A particle in an octomino

· A · ·
· B C D
E F · G
H · · ·

A to H are unit squares. Bound the lowest eigenvalue λ of the continuum −∇² in the lettered region, with ψ = 0 on its walls. Is the five-point finite-difference eigenvalue a bound here?

Bounds are rounded outwards (lower ones down, upper ones up). Gaps and percentages come from the printed bounds.

Enlarging the region lowers λ, so the enclosing 4×4 box gives λ ≥ π²(1/16 + 1/16) ≥ 1.233. Rounding it into a disc of the same area 8 also lowers it (Faber–Krahn), so λ ≥ 2.4048²π/8 ≥ 2.271. Along a wall-to-wall chord of length ℓ, the kinetic energy is at least π²/ℓ² per unit probability. Summed over the axis-parallel chords through a point, 1/ℓ² is 1/9 + 1/9 = 2/9 in B; 1/9 + 1/4 = 13/36 in D and F; 1/4 + 1/4 = 1/2 in E; 1/9 + 1 = 10/9 in A and C; 1/4 + 1 = 5/4 in G and H. So λ ≥ 2π²/9 ≥ 2.193.

The inscribed 1×3 rectangle ABF gives λ ≤ 10π²/9 ≤ 10.97. A better trial state mixes the normalized ground states of four rectangles, each extended by zero: u₁ on ABF (1×3, level 10.97), u₂ on BCD (3×1, level 10.97), u₃ on DG (1×2, level 12.34) and u₄ on EF (2×1, level 12.34). Where they overlap, (∫uᵢuⱼ, ∫∇uᵢ·∇uⱼ) is (0.256, 0.563) for u₁u₂; (0.214, 0.767) for u₁u₄ and u₂u₃. These are rounded to the safe side, and ψ = 10u₁ + 10u₂ + 3u₃ + 3u₄ has ∫ψ² ≥ 294.88 and ∫|∇ψ|² ≤ 2620.76, so λ ≤ 8.888.

Hersch's method gives each shared edge its own number p, and adds p∫ψ² over that edge to the energy on one side and −p∫ψ² on the other, which changes nothing in total. Each square then separates into intervals with these Robin coefficients at their ends (∞ at walls), and λ is at least the lowest square's level. The table gives each interval's two coefficients and its ground state, with rounded constants and coordinates measured within the square, and adds up the exact levels, each rounded down.

square | x ends: ground state | y ends: ground state | level ≥
A | (∞, ∞): sin(πx) | (−2, ∞): sinh(1.92(1−y)) | 9.86 − 3.67 = 6.19
B | (∞, 1.9): sin(2.27x) | (−0.1, 2): sin(1.01(1−y) + 0.47) | 5.14 + 1.01 = 6.15
C | (−1.9, 0.6): cosh(1.94(1−x) + 0.32) | (∞, ∞): sin(πy) | −3.78 + 9.86 = 6.08
D | (−0.6, ∞): sin(1.05(1−x)) | (2, ∞): sin(2.29(1−y)) | 1.10 + 5.23 = 6.33
E | (∞, −0.6): sin(1.05x) | (2, ∞): sin(2.29(1−y)) | 1.10 + 5.23 = 6.33
F | (0.6, ∞): sin(1.88(1−x)) | (∞, 0.1): sin(1.63y) | 3.53 + 2.66 = 6.19
G | (∞, ∞): sin(πx) | (∞, −2): sinh(1.92y) | 9.86 − 3.67 = 6.19
H | (∞, ∞): sin(πx) | (∞, −2): sinh(1.92y) | 9.86 − 3.67 = 6.19

Hence λ ≥ 6.08, set by C. Subdividing tightens this. Each row below uses the optimal p on its grid for the lower bound, and Rayleigh–Ritz with piecewise biquadratic functions for the upper one. Graded parts grow as 1:3:5:… from both ends.

parts per side | numbers p | functions | lower | upper | gap/upper | time
1 | 7 | 15 | 6.19 | 7.80 | 21% | 8 ms
2 equal | 46 | 93 | 6.78 | 7.68 | 12% | 10 ms
4 equal | 220 | 441 | 7.17 | 7.60 | 5.7% | 30 ms
8 equal | 952 | 1905 | 7.38 | 7.57 | 2.5% | 80 ms
8 graded | 952 | 1905 | 7.459 | 7.552 | 1.2% | 0.2 s
16 graded | 3952 | 7905 | 7.521 | 7.549 | 0.37% | 0.4 s

The certificate's 6.08 closes 72% of the gap between Faber–Krahn's 2.271 and the upper bound 7.549.

On a box, the five-point Laplacian always underestimates λ. On this region it gives, in floating point:

spacing | inner points | eigenvalue | verdict
1/2 | 15 | 7.646 | too high
1/3 | 46 | 7.826 | too high
1/4 | 93 | 7.807 | too high
1/6 | 235 | 7.738 | too high
1/8 | 441 | 7.691 | too high
1/12 | 1045 | 7.640 | too high
1/16 | 1905 | 7.613 | too high
1/24 | 4393 | 7.588 | too high

So it is not a lower bound here.